Second-order bounds on the C1–C2 π bond order in nitroethylene

Nitroethylene, C₂H₃NO₂, is the planar all-trans zigzag CH₂–CH(NO₂), numbered 1 to 2 in that order, with N3(O4, O5) on C2. Its chain bonds lie in the yz plane at ±30° to +y, with the even atoms towards +z, and all its angles are 120°, with the zigzag continued by the NO₂ on C2. It has C1–C2 = 1.33, C2–N3 = 1.45, N3–O4 = 1.23 and C–H = 1.09 Å. Ĥ is the Coulomb Hamiltonian of 6 π electrons (32 more are frozen) in 5 orbitals: π₁² π₂² π₃² of Hartree–Fock (RHF) in cc-pVDZ, and the 2 virtual π combinations closest to the STO-3G space. Its rounded integrals define a finite-basis problem, not the continuum one. Energies are in Eh, with totals counted from E(RHF) = −281.519 Eh. The Fock levels are π₁ −0.714 (53% on N3), π₂ −0.441 (53% on O5), π₃ −0.435 (46% on C2), π₄ 0.111 (31% on N3) and π₅ 0.276 (40% on C2). Percentages are uncertified weights of orbitals on atoms and, below, of vectors in excitations i → a of the RHF determinant (only the largest are listed).

ψ is the lowest of 50 ¹A′ states (in Cs), and A is the C1–C2 π bond order, ½(u†v + v†u) summed over spin, for their atomic p_x orbitals u and v. Operators are projected on these states. Atomic orbitals are the valence STO-3G functions, projected on the active orbitals and Löwdin-orthogonalized. Enclose ⟨A⟩ in ψ with a width quadratic in the error of the trial states φ: the normalized Møller–Plesset wavefunctions through a given order. A sharp floor under the second level may be used. Bounds are rounded outwards. Widths are taken from the printed bounds; other table entries, intermediate steps and diagnostics use unrounded values.

As exceptions, shares of the width and ratios quoted in the text come from the printed numbers. The bound s on the sine of φ's angle to ψ is rounded up.

The one-electron matrix of A has the rounded eigenvalues −0.5, 0 (×3), 0.5. Filling the unrounded ones from either end with 3 pairs gives A₋ = −1 ≤ A ≤ A₊ = 1. The second ¹A′ level (39% π₂ → π₄), rounded down, is β = 0.231. A verified Cholesky factorization of Ĥ − β plus a rank-one term proves that only ψ lies below it (this step needs the whole matrix, and is not timed below). Let E and a be the means in φ, r = (Ĥ − E)φ, σ = ‖r‖ and f = (A − a)φ. By Temple and Eckart, the sine of φ's angle to ψ is at most s = σ/√(σ² + (β − E)²).

For x ⊥ φ, subtracting [Ĥ, |x⟩⟨φ| − |φ⟩⟨x|] from A leaves ⟨A⟩ unchanged since ψ is an eigenstate (the hypervirial theorem). In φ, the mean becomes a′ = a − 2⟨r, x⟩ and the spread ρ = ‖f − Kx‖, where K is Ĥ − E projected off φ. Splitting ψ along and across φ then puts ⟨A⟩ between a′ ∓ 2sρ + s²(A∓ − a′ ∓ 2σ‖x‖), and solving Kx ≈ f removes the term linear in s.

Order 4 has E = −0.0690 and σ = 0.01274, so s = 0.01274/√(0.01274² + 0.3000²) ≈ 0.0425. It has a = 0.90482, ‖f‖ = 0.3622 and ⟨r, f⟩ = 0.00183. On f, K has mean 0.76414 and root mean square 0.77808, so the best multiple is x = (0.76414/0.77808²) f = 1.26 f, with ρ = 0.3622×√(1 − (0.76414/0.77808)²) ≈ 0.068. With x minimizing ρ among m vectors f, Kf, …:
m | ms | ρ | ‖x‖ | a′ | 2sρ | lower | upper
0 | – | 0.362 | 0 | 0.90482 | 0.0307 | 0.870 | 0.936
1 | 0.1 | 0.0682 | 0.457 | 0.90020 | 0.00579 | 0.890 | 0.907
2 | 0.4 | 0.0299 | 0.492 | 0.89986 | 0.00254 | 0.8938 | 0.9026
4 | 0.6 | 0.00626 | 0.511 | 0.90018 | 0.000531 | 0.8961 | 0.9010
8 | 0.9 | 0.000398 | 0.513 | 0.90027 | 3.37×10⁻⁵ | 0.8967 | 0.9006
16 | 1 | 5.55×10⁻⁷ | 0.513 | 0.90027 | 4.71×10⁻⁸ | 0.8968 | 0.9005

At m = 8 the bounds are 0.90027 − 3.37×10⁻⁵ − 0.00180×(1.900 + 0.013) and 0.90027 + 3.37×10⁻⁵ + 0.00180×(0.100 + 0.013). The two terms in ρ are then 1.7% of the width, against 93% at m = 0. The last x is 25% π₃² → π₄ π₅, 18% π₃² → π₅² and 16% π₃ → π₄, and its largest contributions to a′ − a are −0.0012 (π₃² → π₄ π₅), −0.0011 (π₂² π₃² → π₄² π₅²) and −0.0011 (π₃² → π₅²).

Diagonalization gives 0.900002, from which these errors are counted. Each row uses the first m within 15% of its best width (before clipping to A's range), and the last column divides its width by 0.0533, the distance from RHF's 0.9533 to the uncertified true 0.9000 (A₋ or A₊ marks a bound no better than that):
φ | dimension | σ | s | error of a | of the last a′ | width at m = 0 | m used | lower | upper | relative width
RHF | 1 | 0.239 | 0.720 | 0.053 | 0.074 | 1.3 | 1 | −0.3 | A₊ | 24
order 1 | 28 | 0.0938 | 0.311 | 0.034 | 0.018 | 0.41 | 4 | 0.71 | 0.94 | 4.3
order 2 | 50 | 0.0465 | 0.155 | 0.018 | 0.0047 | 0.23 | 4 | 0.855 | 0.910 | 1.0
order 3 | 50 | 0.0243 | 0.0810 | 0.0096 | 0.0012 | 0.13 | 8 | 0.888 | 0.903 | 0.28
order 4 | 50 | 0.0127 | 0.0425 | 0.0048 | 0.00027 | 0.066 | 8 | 0.8967 | 0.9006 | 0.073
order 6 | 50 | 0.00344 | 0.0115 | 0.00092 | 1.5×10⁻⁵ | 0.018 | 8 | 0.89975 | 0.90004 | 0.0054
order 8 | 50 | 0.000876 | 0.00292 | 5.1×10⁻⁵ | 1.1×10⁻⁶ | 0.0045 | 16 | 0.899986 | 0.900004 | 0.00034

From order 1 to order 8, s falls 110-fold, the plain width 91-fold and the corrected one 13000-fold. The RHF value, 0.953322004, is first excluded by order 1, and order 8 proves that correlation in this space lowers ⟨A⟩ by 0.053318 to 0.053337. Of the uncertified shift, −0.0533, changes of occupation (chiefly π₁ −0.023, π₂ −0.084, π₃ −0.072, π₄ +0.116 and π₅ +0.063) supply −0.0695. The other 0.0162 is off-diagonal, A_pq times the density matrix, with its largest terms from π₃–π₄ (2×0.0964×0.0772 ≈ 0.015), π₁–π₄ (2×0.0442×(−0.0613) ≈ −0.0054) and π₄–π₅ (2×0.219×0.00755 ≈ 0.0033).

Changing C2–N3 from 1.45 Å, with new orbitals, order 8 gives:
C2–N3 | RHF | range | s | m | ρ | a′ | lower | upper
1.30 Å | 0.917 | [−1, 1] | 0.0036 | 16 | 1.5×10⁻⁶ | 0.874339 | 0.874315 | 0.874341
1.60 Å | 0.973 | [−1, 1] | 0.0025 | 8 | 0.00016 | 0.912764 | 0.912751 | 0.912766
1.70 Å | 0.981 | [−1, 1] | 0.0023 | 8 | 0.00011 | 0.917424 | 0.917413 | 0.917425

So ⟨A⟩ rises at each step from 1.30 Å to 1.70 Å.